Freezing one spin at a time: a lower bound for a C₁₆H₁₂ dianion with three hexagons in the Hubbard model

The neutral parent is C₁₆H₁₂, with the SMILES C=C1C=CC2=C3C(=C)C=CC=C3C=CC2=C1. Its 16 carbons, numbered in that order, have one π orbital each, and the 18 bonds are 1–2–…–8, 9–10–…–16, 2–16, 5–15, 6–12 and 7–9. The Hamiltonian is H = −t Σ hᵢⱼ + U Σ nᵢ↑nᵢ↓, where hᵢⱼ = Σσ (c†ᵢσ cⱼσ + h.c.) hops along a bond. Here t = 1 and U = 2, so energies are in units of t.

We bound E₀, the lowest energy of this finite lattice model with 18 π electrons, from below using only 16×16 matrices.

Bounds are rounded outwards (lower ones down, upper ones up), unless marked “about”. Gaps and percentages come from the printed numbers.

The Hückel levels are ±2.473, ±2.054, ±1.628, ±1.450, ±1.213, ±1, ±0.655 and ±0.105, so 18 free electrons close a shell below a gap of 0.550. Minimizing the one-body part and the interaction separately gives about −16.95. From above, the best determinant found gives −10.675 and a matrix-product state of bond dimension 200 gives E₀ ≤ −11.654, a correlation energy of 0.979.

Every multiplet has a state with nine electrons of each spin. Write H = H↑ + H↓, where H↑ has the up spins' one-body terms and half of the interaction. The down electrons don't move in H↑ (a Falicov–Kimball model), so its minimum is found by freezing them on nine atoms, raising those by 1, and filling the lowest nine levels. H↓ has the same minimum. There are 11,440 patterns, and all were bounded in interval arithmetic in 1.5 s. These are the lowest eight and the highest two. A bond is cut if just one of its ends holds a frozen electron.

frozen on | equivalent patterns | bonds cut | moving electrons there | energy ≥
{2, 4, 5, 7, 10, 12, 13, 14, 15} | 1 | 13 | 3.67 | −6.3600
{2, 4, 5, 6, 7, 10, 12, 13, 15} | 1 | 12 | 3.66 | −6.3592
{2, 4, 6, 7, 10, 12, 13, 14, 15} | 1 | 13 | 3.68 | −6.3566
{2, 3, 4, 5, 7, 10, 12, 14, 15} | 1 | 13 | 3.67 | −6.3490
{2, 4, 5, 6, 7, 10, 12, 14, 15} | 1 | 12 | 3.68 | −6.3463
{2, 3, 4, 6, 7, 10, 12, 13, 15} | 1 | 13 | 3.72 | −6.3258
{2, 4, 6, 7, 10, 11, 12, 13, 15} | 1 | 13 | 3.69 | −6.3246
{2, 4, 6, 7, 9, 10, 12, 13, 15} | 1 | 13 | 3.69 | −6.3179
{1, 3, 4, 7, 8, 9, 10, 11, 16} | 1 | 7 | not unique | −5.4101
{1, 2, 3, 4, 8, 9, 10, 11, 16} | 1 | 5 | not unique | −5.3992

With {2, 4, 5, 7, 10, 12, 13, 14, 15} frozen, the filled levels are −1.894, −1.570, −1, −0.943, −0.726, −0.414, −0.138, 0 and 0.324, and the next is 1.259. Before rounding, the filled levels add up to the table's first energy, so E₀ ≥ 2×(−6.3600) = −12.7200. That closes 80% of the distance from −16.95 to the upper bound and leaves 109% of the correlation energy.

Nothing yet makes the frozen and the moving electrons share one density, as the two spins do at Sᶻ = 0 in any multiplet. Adding Σ wᵢ(nᵢ↑ − nᵢ↓) to H↑ and subtracting it from H↓ leaves H unchanged, and keeps the halves mirror images. A moving electron now pays wᵢ and a frozen one −wᵢ. The table gives densities per spin and atom for the pattern above, each rounded on its own, and tuned values of w, with w₁ = 0.

atom | frozen | moving | trial state | w
1 | 0 | 0.87 | 0.66 | 0
2 | 1 | 0.37 | 0.55 | −0.2
3 | 0 | 0.71 | 0.54 | −0.16
4 | 1 | 0.37 | 0.53 | −0.17
5 | 1 | 0.49 | 0.55 | −0.17
6 | 0 | 0.68 | 0.54 | −0.18
7 | 1 | 0.35 | 0.55 | −0.2
8 | 0 | 0.85 | 0.65 | −0.01
9 | 0 | 0.73 | 0.59 | −0.13
10 | 1 | 0.33 | 0.54 | −0.19
11 | 0 | 0.73 | 0.59 | −0.11
12 | 1 | 0.40 | 0.54 | −0.19
13 | 1 | 0.48 | 0.53 | −0.17
14 | 1 | 0.46 | 0.53 | −0.16
15 | 1 | 0.43 | 0.53 | −0.2
16 | 0 | 0.75 | 0.60 | −0.11

lowest patterns now | bonds cut | filled levels' sum ≥ | Σw over the pattern | energy ≥
{2, 3, 5, 8, 9, 11, 12, 14, 16} | 14 | −7.2314 | −1.24 | −5.9914
{2, 3, 5, 7, 8, 10, 12, 14, 16} | 15 | −7.3771 | −1.39 | −5.9871
{2, 3, 5, 8, 9, 10, 12, 14, 16} | 14 | −7.3067 | −1.32 | −5.9867
{3, 5, 7, 8, 10, 11, 12, 14, 16} | 14 | −7.2858 | −1.3 | −5.9858
{1, 2, 4, 6, 7, 9, 11, 13, 15} | 15 | −7.3456 | −1.36 | −5.9856
{1, 4, 6, 9, 11, 13, 14, 15, 16} | 13 | −7.2144 | −1.23 | −5.9844

So E₀ ≥ 2×(−5.9914) = −11.9828, and the gap shrinks by 69%, to 34% of the correlation energy. For other U and electron numbers N the same steps give:

U | N | a lowest pattern at w = 0 | bonds cut | E₀ ≥ | with tuned w | E₀ ≤ (determinant)
−4 | 18 | {1, 2, 4, 6, 8, 9, 11, 13, 15} | 17 | −47.198 | −47.033 | −43.907
0.5 | 18 | {2, 4, 6, 7, 10, 12, 13, 14, 15} | 13 | −18.711 | −18.463 | −18.365
4 | 18 | {2, 4, 5, 6, 7, 10, 12, 13, 15} | 12 | −6.063 | −5.156 | −1.890
8 | 18 | {2, 4, 5, 6, 7, 10, 12, 13, 15} | 12 | 4.758 | 5.540 | 9.512
16 | 18 | {2, 4, 5, 6, 7, 11, 12, 13, 15} | 10 | 22.692 | 23.289 | 27.094
2 | 16 | {2, 4, 6, 8, 9, 11, 13, 15} | 18 | −15.279 | −15.279 | −13.519
2 | 20 | {2, 4, 5, 6, 7, 9, 10, 11, 12, 15} | 8 | −9.040 | −8.183 | −6.965